Quenched free energy of a disordered three-state Potts chain in fields

Each site of an infinite chain has one of three colours. A step adds a site, with weight u, v or w for its colour, times x if it repeats the last one. Steps are independently of type A with u = 1 or B with u = 4, equally likely, and x = 4, v = 1 and w = 2 throughout. Bound γ = lim ⟨ln Z⟩/N = −βf per step.

Bounds are rounded outwards (lower ones down, upper ones up), as are the least and greatest ratios below. Gaps come from the printed numbers.

The state is the last colour. From the old state (row) to the new (column), the transfer matrices are A = [4 1 2; 1 4 2; 1 1 8] and B = [16 1 2; 4 4 2; 4 1 8].

By Jensen, averaging Z itself bounds γ from above: (1/2)A + (1/2)B = [20 2 4; 5 8 4; 5 2 16]/2 has the characteristic polynomial 2λ³ − 44λ² + 285λ − 540 and top eigenvalue 12, so γ ≤ 2.4850. Multiplying each type's matrix by some c > 0 only adds ⟨ln c⟩ to γ, but can improve this annealed bound (Morita). Annealing shifts the types' frequencies to 0.306 and 0.694, and c = (2, 1) counters that. It gives [24 3 6; 6 12 6; 6 3 24]/2, with eigenvalue (21 + 3√13)/2 ≈ 15.9083, and subtracting (1/2) ln 2 leaves γ ≤ 2.4203. Such weights on runs of 2, 3 and 4 steps give 2.41823, 2.41783 and 2.417724. From below, ln Z is convex in the entries' logarithms, so each entry may be replaced by its geometric mean: [8 1 2; 2 4 2; 2 1 8] has eigenvalue 10.6056, and γ ≥ 2.3613.

End the product of matrices with the column e = (1, 1, 2), which doesn't change γ. A step M after the k steps W multiplies Z by a weighted mean of the ratios of WMe's components to We's, whatever came earlier. So the mean logarithms of the least and greatest ratio bound γ.
k = 0: Ae = (9, 9, 18): 9; Be = (21, 12, 21): 21/2 to 21. So (1/2) ln 9 + (1/2) ln(21/2) ≤ γ ≤ (1/2) ln 9 + (1/2) ln 21, or 2.274 ≤ γ ≤ 2.621.
k = 1: AAe = (81, 81, 162): 9; ABe = (138, 111, 201): 67/6 to 46/3; BAe = (189, 108, 189): 9; BBe = (390, 174, 264): 88/7 to 130/7. So (1/2) ln 9 + (1/4) ln(67/6) + (1/4) ln(88/7) ≤ γ ≤ (1/2) ln 9 + (1/4) ln(46/3) + (1/4) ln(130/7), or 2.334 ≤ γ ≤ 2.512.
k = 2: AAAe = (729, 729, 1458): 9; AABe = (1065, 984, 1857): 619/54 to 355/27; ABAe = (1242, 999, 1809): 9; ABBe = (2262, 1614, 2676): 892/67 to 377/23; BAAe = (1701, 972, 1701): 9; BABe = (2721, 1398, 2271): 757/63 to 907/63; BBAe = (3510, 1566, 2376): 9; BBBe = (6942, 2784, 3846): 641/44 to 89/5. So 2.372 ≤ γ ≤ 2.464.
k = 3: AAAAe = (6561, 6561, 13122): 9; AAABe = (8958, 8715, 16905): 11.594 to 12.289; AABAe = (9585, 8856, 16713): 9; AABBe = (16014, 14070, 25284): 13.615 to 15.037; ABAAe = (11178, 8991, 16281): 9; ABABe = (16824, 12855, 22287): 12.320 to 13.546; ABBAe = (20358, 14526, 24084): 9; ABBBe = (38244, 25770, 40494): 15.132 to 16.908; BAAAe = (15309, 8748, 15309): 9; BAABe = (21738, 11910, 20100): 11.816 to 12.780; BABAe = (24489, 12582, 20439): 9; BABBe = (43158, 20856, 32070): 14.121 to 15.862; BBAAe = (31590, 14094, 21384): 9; BBABe = (49476, 21018, 30450): 12.815 to 14.096; BBBAe = (62478, 25056, 34614): 9; BBBBe = (121548, 46596, 61320): 15.943 to 17.510. The unrounded ratios give 2.394 ≤ γ ≤ 2.441.

Gaps are relative to the plain annealed bound's excess over the last row's midpoint, 0.0673.
k | sequences | γ ≥ | γ ≤ | gap | time
3 | 16 | 2.394 | 2.441 | 70% | <0.01 s
4 | 32 | 2.405 | 2.430 | 37% | <0.01 s
5 | 64 | 2.411 | 2.424 | 19% | <0.01 s
6 | 128 | 2.4144 | 2.4208 | 9.5% | <0.01 s
7 | 256 | 2.4159 | 2.4193 | 5.1% | <0.01 s
8 | 512 | 2.4168 | 2.4185 | 2.5% | <0.01 s
10 | 2,048 | 2.41745 | 2.41791 | 0.68% | 0.01 s
12 | 8,192 | 2.41762 | 2.41775 | 0.19% | 0.04 s
14 | 32,768 | 2.417671 | 2.417703 | 0.048% | 0.2 s
16 | 131,072 | 2.4176830 | 2.4176913 | 0.012% | 0.7 s
18 | 524,288 | 2.4176861 | 2.4176884 | 0.0034% | 3 s

The periodic chain AB = [76 10 26; 40 19 26; 52 13 68] grows at 2.3792 per step, below γ. Long pure stretches, with eigenvalues 9 and 17.3101, give 2.5243, above γ.